Relaxation rate of a birth–death process with mate-limited reproduction

A count n = 0, 1, 2, … rises by one at rate b(n) = 10/(n + 4) + 0.25n²/(n + 1) (self-repressed production + mate-limited reproduction) and falls by one at rate d(n) = n (decay). Bound the generator's gap Δ, with no cut-off on n.

Bounds are rounded outwards (lower ones down, upper ones up), and the constant B in Hardy's inequality is rounded up. Percentages come from the printed bounds.

For any observable f, the differences f(n+1) − f(n) decay under a tridiagonal matrix whose row n is −d(n), a(n) = b(n) + d(n+1), −b(n+1). Constants drop out, so its lowest level is Δ. A positive trial vector with successive ratios v(n) gives Chen's Barta-type bound Δ ≥ inf κ(n), κ = a(n) − d(n)/v(n−1) − b(n+1)v(n).
With v = 1, κ = (3n⁴ + 36n³ + 188n² + 363n + 220)/[4(n + 5)(n + 1)(n + 4)(n + 2)], and runs 1.375, 1.125, 1.01, 0.941, 0.897, 0.867, …. Its infimum is the limit n → ∞, so Δ ≥ 3/4.
With v = 10/9, κ = (13n⁵ + 291n⁴ + 2052n³ + 8024n² + 13910n + 8200)/[180(n + 5)(n + 1)(n + 4)(n + 2)], and runs 41/36, 1.003, 0.9877, 1.013, 1.058, 1.113, …. Its least value is at n = 2, so Δ ≥ 0.987.

From π(n+1)/π(n) = b(n)/d(n+1), the equilibrium π runs 0.107, 0.267, 0.284, 0.189, 0.094, 0.039, 0.014, 0.0045, …, with median 2. Hardy's inequality gives Δ ≥ 1/(4B), where B is the largest product of a tail's probability and the resistance Σ1/(πb) between it and the median. From the unrounded π, the largest on each side are 0.374 × 1.76 for n ≤ 1 and 0.153 × 4.42 for n ≥ 4. So Δ ≥ 1/(4 × 0.677) ≥ 0.369.

To force κ ≥ x, take p(n) = b(n+1)v(n) from the pivots p(n) = a(n) − x − b(n)d(n)/p(n−1):
n | b | d | a | p at x = 1.03, rounded down | at 1.04, up
0 | 2.5 | 0 | 3.5 | 2.47 | 2.46
1 | 2.125 | 1 | 4.125 | 2.234 | 2.222
2 | 2 | 2 | 5 | 2.179 | 2.16
3 | 223/112 | 3 | 671/112 | 2.219 | 2.186
4 | 2.05 | 4 | 7.05 | 2.324 | 2.259
5 | 155/72 | 5 | 587/72 | 2.491 | 2.348
6 | 16/7 | 6 | 65/7 | 2.75 | 2.405
7 | 859/352 | 7 | 3675/352 | 3.198 | 2.298
8 | 47/18 | 8 | 209/18 | – | 1.482
9 | 1453/520 | 9 | 6653/520 | – | −5.214
As p(7) ≥ (6/5)b(8), continue with v = 6/5. Then κ(8 + j) − 1.03 ≥ (35j⁵ + 1736j⁴ + 33244j³ + 307771j² + 1375704j + 2364480)/[300(j + 10)(j + 13)(j + 9)(j + 12)] ≥ 0, so Δ ≥ 1.03. The pivot −5.214 shows that a finite block has a level at or below 1.04, so Δ ≤ 1.04.

The same two tests, with x optimized:
pivots kept | tail v | Δ ≥ | Δ ≤ | width over the best upper bound | seconds
2 | 11/10 | 0.991 | 2.33 | 129% | 0.2
4 | 11/10 | 1.020 | 1.39 | 36% | 0.2
6 | 11/10 | 1.0289 | 1.120 | 8.8% | 0.2
9 | 21/20 | 1.03578 | 1.0421 | 0.61% | 0.2
11 | 21/20 | 1.03587 | 1.03670 | 0.080% | 0.2
13 | 21/20 | 1.03589 | 1.03599 | 0.0097% | 0.2
15 | 21/20 | 1.03589 | 1.03591 | 0.0019% | 0.2

So 1.03589 ≤ Δ ≤ 1.03591, a width of 0.0019% of the upper bound. Hardy reaches 36% of that bound, and v = 10/9 reaches 95%. The test function n has ⟨b⟩/Var n ≈ 2.10/2.01, about 1.01 times that bound (uncertified).